Ground-state conditions on ⟨Z⟩ for the mixed-field Ising antiferromagnet on the pendant-spin simple cubic lattice, J = (1, 1), g = 4, h = 1.2

Spins 1/2 with Pauli matrices X, Y, Z sit on the infinite simple cubic lattice with one extra site hanging from every site. Its 3D cell has two sites (A, B), and A(1,0,0) is A shifted by (1,0,0) cells. Each cell's four bonds form two symmetry classes:
class 1, J₁ = 1: A–A(1,0,0), A–A(0,1,0), A–A(0,0,1) (making a connected net)
class 2, J₂ = 1: A–B (to the pendant sites, making dimers)
H = Σ J ZᵢZⱼ − h Σ Xᵢ − g Σ Zᵢ counts each bond once, with g = 4 and h = 1.2. Bound m(A), the mean of ⟨Z⟩ over the A sites, from both sides, for every periodic state that has the least energy per site, e.

Bounds and ranges are rounded outwards (lower ends down, upper ends up). Widths and percentages come from the printed numbers.

Let z₁, z₂ be the means of ⟨ZZ⟩ over each class, x(A), x(B) those of ⟨X⟩ over each letter's sites and m(A), m(B) those of ⟨Z⟩ over each letter's sites. Then e = 1.5 z₁ + 0.5 z₂ − 0.6 x(A) − 0.6 x(B) − 2m(A) − 2m(B). A ground state is stationary, ⟨[H, O]⟩ = 0 for any local O. It is also stable, ⟨P†[H, P]⟩ ≥ 0, as no local operator P can lower its energy (Bratteli–Kishimoto–Robinson). Both conditions are linear in the state, so they survive averaging over symmetries.

Call A site 0 and its neighbours A(1,0,0), A(−1,0,0), A(0,1,0), A(0,−1,0), A(0,0,1), A(0,0,−1), B sites 1 to 7. Then
  [H, Z₀]/2i = 1.2 Y₀
  [H, Y₀]/2i = 4X₀ − 1.2 Z₀ − X₀Z₁ − X₀Z₂ − X₀Z₃ − X₀Z₄ − X₀Z₅ − X₀Z₆ − X₀Z₇
For P = aZ₀ + ibY₀, stability reads a²(1.2 x(A)) + 2ab(1.2) + b²(4m(A) + 1.2 x(A) − 6z₁ − z₂) ≥ 0 for all real a and b. In particular a = ±b gives 2.4 x(A) + 4m(A) − 6z₁ − z₂ + 2.4 ≥ 0 and 2.4 x(A) + 4m(A) − 6z₁ − z₂ − 2.4 ≥ 0.
Stationarity of Y₀Z₁, with equivalent strings merged, is
  −x(A) + 4⟨X₀Z₁⟩ + 1.2 ⟨Y₀Y₁⟩ − 1.2 z₁ − ⟨X₀Z₁Z₂⟩ − 4⟨X₀Z₁Z₃⟩ − ⟨X₀Z₁Z₇⟩ = 0.

Any state bounds e from above. These repeat a unit along the given cell vectors, perhaps with commuting or disjoint gates on top, so that interval arithmetic can evaluate them on the infinite lattice.
optimized unit | repeated by | e ≤
four unentangled spins | (1,1,0) (1,0,1) (0,1,1) | −3.6723
four spins with 8 commuting gates exp(−iθSᶻSᶻ), one a bond, in local axes | (1,1,0) (1,0,1) (0,1,1) | −3.6726
one 16-site cluster | (2,0,0) (0,2,0) (0,0,2) | −3.6726
one 16-site cluster joined by two 4-site gates | (2,0,0) (0,2,0) (0,0,2) | −3.6726

The matrix ⟨P†Q⟩ over any list of operators is positive semidefinite in every state. A ground state averaged over symmetries keeps its energy, so entries can be equated under translations and 48 point operations, and many vanish or coincide by spin symmetries and time reversal. Optimizing over the remaining entries, or moments, is a semidefinite program, whose dual certificate is verified in interval arithmetic. Lists are centred on A and B, with 1 included, and reach is the sum of an operator's sites' distances from the centre, in bonds. This positivity uses X, Y, Z to reach 2 (96+24); H's own bond strings to reach 3 (43+7); other Pauli strings on bonds to reach 1 (56+8). Stability uses X, Y, Z to reach 1 (24+6); bond strings to reach 1 (63+9). The equations come from those short products O of two listed operators whose commutator needs no new moment. Each row minimizes and maximizes m(A), and also e where no trial energy is assumed.
row | constraints | moments | equations | m(A) | width, of the possible 2 | e | seconds for m(A)
1 | positivity, and e at most the unentangled state's | 348 | 0 | 0.023 to 0.047 | 1.2% | ≥ −3.6737 | 1
2 | positivity, and e at most the best trial state's | 348 | 0 | 0.024 to 0.046 | 1.1% | ≥ −3.6737 | 1
3 | positivity and stationarity, with no trial state | 348 | 30 | −0.995 to 0.887 | 94% | −3.6736 to 6.1038 | 0.9
4 | row 3, and stability for P on one site | 348 | 30 | 0.021 to 0.418 | 20% | −3.6736 to −3.0103 | 1
5 | row 3, and stability for sums of one-site operators | 348 | 30 | 0.024 to 0.389 | 18% | −3.6736 to −3.0620 | 5
6 | row 5, with bond strings in those sums | 519 | 55 | 0.026 to 0.368 | 17% | −3.6732 to −3.1129 | 9
7 | row 6 without stationarity | 519 | 0 | 0.026 to 0.371 | 17% | −3.6733 to −3.1045 | 3
8 | row 6, and e at most the best trial state's | 519 | 55 | 0.033 to 0.035 | 0.10% | ≥ −3.6732 | 7
9 | row 8 with longer lists | 1581 | 210 | 0.033 to 0.035* | 0.10% | ≥ −3.6732 | 25

A * marks a valid bound from a solve that stopped short. A row inherits any bound of a row whose constraints it includes, where that is tighter than its own solve gave. Row 9 takes X, Y, Z to reach 3 (264+96) for positivity and X, Y, Z to reach 2 (96+24) for stability. The trial energy alone (row 2) leaves a window of 0.022, stability and stationarity alone (row 6) leave 0.342, and together (row 8) they leave 0.002. With no wavefunction at all, the conditions prove e ≤ −3.1129, which is weaker than even the unentangled state.

The rows' certificates aren't printed. Row 6 gives the best lower bound on e, and a trial state the best upper one. So −3.6732 ≤ e ≤ −3.6726. Diagonalizing 16 sites with periods (1,2,0) (1,0,2) (1,−1,−1) gives an uncertified −3.1280, which the upper bound rules out for the infinite lattice.
The result is 0.033 ≤ m(A) ≤ 0.035, from row 8. The unentangled state has 0.033, and the best trial state has 0.033. Row 8 also bounds other symmetry-averaged means:
mean | proved range
z₁ | −0.915 to −0.911
z₂ | 0.010 to 0.012
x(A) | 0.261 to 0.267
ZZ on A–A(1,1,0) (2 steps apart) | 0.913 to 0.918
ZZ on A–B(1,0,0) (2 steps apart) | 0.051 to 0.053
ZZ on A–A(1,1,1) (3 steps apart) | −0.917 to −0.908

At other fields, row 6 needs no trial state to give:
h | m(A) | e | width of e's range, relative to its lower end
1.45 | 0.045 to 0.353 | −3.7511 to −3.2683 | 13%
1.7 | 0.062 to 0.343 | −3.8426 to −3.4306 | 11%
2.2 | 0.097 to 0.330 | −4.0638 to −3.7744 | 7.1%
The rows for h = 0.45, 0.7 and 0.95 are left out, as the solver stopped short there.